Temple's bound with a proved gap for a 13-site piece of the square lattice in the Hubbard model

The sites, with one orbital each, lie on a square grid:

 1   2   3
     4   5   6   7
             8   9  10
            11  12  13

The 16 nearest-neighbour bonds are 1–2–3, 4–5–6–7, 8–9–10, 11–12–13, 2–4, 3–5, 6–8, 7–9, 8–11, 9–12 and 10–13. The Hamiltonian is H = −t Σ hᵢⱼ + U Σ nᵢ↑nᵢ↓, where hᵢⱼ = Σσ (c†ᵢσ cⱼσ + h.c.) hops along a bond. Here t = 1 and U = 2, so energies are in units of t.

With five electrons and total spin 1/2, this finite lattice model has 13,013 multiplets, with energies E₀ ≤ E₁ ≤ …. We bound E₀ from both sides, using only products of the Hamiltonian with vectors.

Bounds are rounded outwards: lower ones (including Temple's ρ) down, and upper ones (the mean energies) up. Differences and percentages come from the printed numbers.

Temple's inequality says that a state with mean energy m and variance σ² gives E₀ ≥ m − σ²/(ρ − m), provided that m < ρ ≤ E₁. It follows from ⟨(H − E₀)(H − ρ)⟩ ≥ 0. A Ritz value for E₁ is an upper bound, so it can't serve as ρ. But the repulsion is positive, so no level Eⱼ falls as U grows, and at U = 0 all are known. The one-electron levels are ±2.7298, ±2.2254, ±1.4902, ±0.9329, ±0.7105 and 0 (three times). Listing their occupations from the lowest up, the free doublets begin:

level | occupations | energy
E₀ | 221 | −11.4006
E₁ | 2201 | −10.8433
E₂ | 212 | −10.6654
E₃ | 22001 | −10.6209
E₄ | 122 | −10.1610
E₅–E₆ | 2111 | −10.1081

The free E₁ gives ρ = −10.844, but at U = 2 the best trial state has m = −10.6317773, which is above it. So start from E₄ ≥ −10.162 and raise U in steps, with the start and the steps planned from the numerical low spectrum up to the final U. Eⱼ ≥ x means that at most j levels lie below x, so finding i of them in a window under x leaves at most j − i below the window, there and at all larger U. Residuals verify each value to 10⁻⁴ (0.2 s in all, without the planning).

U | known | eigenvalues found below that | conclusion
0.95 | E₄ ≥ −10.162 | −10.1782 | E₃ ≥ −10.179
1.1 | E₃ ≥ −10.179 | −10.1988 | E₂ ≥ −10.199
1.7 | E₂ ≥ −10.199 | −10.20393 | E₁ ≥ −10.205

So ρ = −10.205 is valid at U = 2, whereas such a chain from E₂ or E₃ is estimated to end near −10.68 or −10.66. The trial states are Lanczos vectors grown from the free ground doublet, which has Σ⟨nᵢ↑nᵢ↓⟩ = 0.0045 + 0.0796 + 2×0.0382 + 0.0671 + 0.0532 + 0.0160 + 0.0396 + 0.0727 + 0.0170 + 0.0085 + 0.0489 + 0.0201 = 0.5036, and so m ≈ −11.4006 + 2×0.5036. The tridiagonal matrix begins with −10.39, −3.33, −2.18, 1.82, −0.32 on its diagonal and 1.21, 2.63, 4.40, 5.31 beside it. Lehmann's bound is Temple's for the vector of the same Krylov space that makes it highest. Widths are shares of the 0.238 that m gains in all.

Lanczos steps | m ≥ E₀ | σ² | ρ − m | Temple | width | Lehmann | width
0 | −10.3933 | 1.47 | 0.1883 | −18.2 | 3280% | −18.2 | 3280%
1 | −10.595 | 0.188 | 0.390 | −11.08 | 204% | −11.03 | 183%
2 | −10.620 | 0.0637 | 0.415 | −10.78 | 67% | −10.74 | 50%
3 | −10.627 | 0.0183 | 0.422 | −10.671 | 18% | −10.658 | 13%
4 | −10.629 | 0.00816 | 0.424 | −10.649 | 8.4% | −10.641 | 5.0%
6 | −10.63116 | 0.00186 | 0.42616 | −10.6356 | 1.9% | −10.6334 | 0.94%
8 | −10.63159 | 0.000511 | 0.42659 | −10.6328 | 0.51% | −10.63212 | 0.22%
10 | −10.63170 | 0.000205 | 0.42670 | −10.63219 | 0.21% | −10.63187 | 0.071%
12 | −10.631757 | 0.000093 | 0.426757 | −10.63198 | 0.094% | −10.631813 | 0.024%
15 | −10.6317773 | 0.000011 | 0.4267773 | −10.631804 | 0.011% | −10.631787 | 0.0041%

Taking E₀ ≈ −10.6317773, after one step the upper bound is off by 0.037 and Temple's by 0.45. The inequality allows the admixed states to sit at ρ, 0.427 above E₀, while their typical excitation energy σ²/(m − E₀) is 0.188/0.037 ≈ 5.1. The numerical E₁ ≈ −10.121 in place of ρ would narrow Temple's last bracket by a factor of 1.20. Temple's last bound is −10.631804, and Lehmann's best gives −10.631787 ≤ E₀ ≤ −10.6317773. This doublet is nondegenerate, with the next at least 0.4267773 higher.